Bosons with frustrated hopping on the zigzag chain at filling 2/3

Each site of the infinite zigzag chain (short bonds join i to i + 1, and long bonds i to i + 2) holds any number of bosons, n = b†b. A site has 2 short bonds and 2 long bonds.
H = Σ_short K_ij + 0.1 Σ_long K_ij + Σ u_i, with K_ij = b_i†b_j + h.c. and u = n(n − 1).
Bound e, the lowest energy per site at mean density ⟨n⟩ = 2/3.

Bounds and percentage ranges are rounded outwards (lower ends down, upper ends up). Gaps and other percentages come from the printed numbers.

Anderson's bound writes H as a sum of overlapping cluster Hamiltonians h, each at least its lowest level. A chemical potential handles the density: replacing u by v = u + 1.31n shifts e by 131/150. Each h conserves N = Σ n, so small N can be diagonalized (levels at or near the minimum are rounded down, to certified floors). For the tail of large N, h is bounded by a sum of one-site floors, since ±K_ij ≤ n_i + n_j.
A short bond has h = K₁₂ + (5/11)(v₁ + v₂). On |0, 2⟩, |1, 1⟩, |2, 0⟩ it is [2.1, √2, 0; √2, 131/110, √2; 0, √2, 2.1]. For N = 0…2 the lowest levels are 0, −0.405, −0.4056. For whole n the floor is (5/11)n² − (189/220)n ≥ 0.6n − 1.1 on each end, so h ≥ 0.6N − 2.2, which is at least −0.4 from N = 3 on.
A long bond has 0.1 times the h of a short bond.
So e ≥ −131/150 − 0.4056 − 0.0406 ≥ −1.320.

For the star of bonds around a site, let h be 0.58u + 0.63n at the centre, plus the mean of 0.39u + 0.63n + K over its 2 short neighbours, plus the mean of 0.03u + 0.04n + 0.1K over its 2 long neighbours. For N = 0…7 the lowest levels are 0, −0.259, −0.349, −0.369, −0.3708, −0.356, −0.326, −0.28, and none is below −0.221 from there to N = 14. For whole n the floor is 0.58n² − 1.05n ≥ 0.1n − 0.57 on the centre, 0.195n² − 0.38n ≥ 0.1n − 0.285 on each of 2 tips and 0.015n² − 0.045n ≥ 0.1n − 0.35 on each of 2 tips, so h ≥ 0.1N − 1.84, which is at least −0.34 from N = 15 on. The stars add up to H with u replaced by u + 1.3n, so e ≥ −13/15 − 0.3708 ≥ −1.238.

Trial states bound e from above. The best Gutzwiller product of one-site states that was found has probabilities P(0), P(1), … ≈ 0.439, 0.462, 0.093, 0.006, <0.001, … with |⟨b⟩| = 0.79; its phases are optimized over a 2-site cell. From its unrounded amplitudes, on-site energy 0.225 and hopping −1.114 give e ≤ −0.889. Products of clusters of 2 sites, holding 1/2 of the short bonds, give −0.911. Matrix-product states of bond dimension 2, 4, 8 and 12 give −0.950, −0.958, −0.959 and −0.959.

In the table, a cluster's bonds first have equal weights within a class, each with its share of its ends. Then each u, n and bond gets its own weight. The chemical potential is optimized for every entry. Sectors up to the listed N are certified one by one. A star's rim is the bonds among its tips. An asterisk means that the tail's floor is reached, so a higher N could do better. Gaps from the reweighted bounds to −0.959 are relative to T = 1.12, the size of the hopping energy in the matrix-product state.
clusters | sites | N ≤ | states in the largest sector | e ≥ (equal) | e ≥ (reweighted) | gap | seconds
bonds | 2, 2 | 24 | 25 | −1.319 | −1.319 | 32% | 0.3
pairs of adjacent bonds of one class | 3, 3 | 5 | 21 | −1.287 | −1.285 | 29% | 0.2
triangles | 3 | 8 | 45 | −1.044 | −1.026 | 6.0% | 0.2
two triangles on one bond | 4 | 10 | 286 | −1.000 | −0.990 | 2.8% | 0.8
stars | 5 | 15 | 3876 | −1.242 | −1.237 | 25% | 39
stars with their rims | 5 | 15 | 3876 | −0.992 | −0.980 | 1.9% | 46
6 consecutive sites | 6 | 11 | 4368 | −0.992* | −0.981* | 2.0% | 42

Once averaged over the lattice's symmetries, a state has the same ⟨n⟩, ⟨u⟩ and ⟨K⟩ throughout each class, and reweighting exploits that. The optimum of the equally weighted stars with their rims has these uncertified averages:
part | averages | its best share of the class's u or K
α: 1 site of degree 4 | ⟨n⟩ = 0.63, ⟨u⟩ = 0.140 | 0.39
β: 2 sites of degree 3 | ⟨n⟩ = 0.70, ⟨u⟩ = 0.178 | 0.52
γ: 2 sites of degree 2 | ⟨n⟩ = 0.64, ⟨u⟩ = 0.113 | 0.09
2 short bonds α–β | ⟨K⟩ = −1.22 | 0.70
2 long bonds α–γ | ⟨K⟩ = 1.11 | 0.51
1 long bond β–β | ⟨K⟩ = 1.12 | 0.49
2 short bonds β–γ | ⟨K⟩ = −1.29 | 0.30
After reweighting, ⟨u⟩ = 0.157 on sites, ⟨K⟩ = −1.25 on short bonds and ⟨K⟩ = 1.17 to 1.18 on long bonds. Leaving the weights of n, of u or of the bonds unoptimized gives −0.983, −0.987 or −0.988. With all weights free, also making equivalent sites agree on every P(n) up to n = 4 adds nothing visible. At the reweighted optimum (−0.980) the 5-site cluster has N = 3 and 4 with weights 0.67 and 0.33, and P(n) ≈ 0.410, 0.514, 0.074, 0.002, <0.001, … on a site of degree 4, against 0.414, 0.508, 0.076, 0.002, <0.001, … in the matrix-product state. Thus −0.980 ≤ e ≤ −0.959, and the Gutzwiller bound is too high by 6.2% to 8.2% of T.

With the hopping scaled by s, using reweighted two triangles on one bond:
s | e ≥ | Gutzwiller e ≤ | its largest |⟨b⟩|
1/4 | −0.188 | −0.138 | 0.64
1/2 | −0.436 | −0.357 | 0.74
3/4 | −0.708 | −0.615 | 0.77
5/4 | −1.278 | −1.170 | 0.80
3/2 | −1.569 | −1.457 | 0.80
2 | −2.157 | −2.038 | 0.81
As e is concave in s, the true hopping energy at s = 1 is at least (−2.157 + 0.959)/1 = −1.198 and at most (−0.959 + 0.436)/0.5 = −1.046.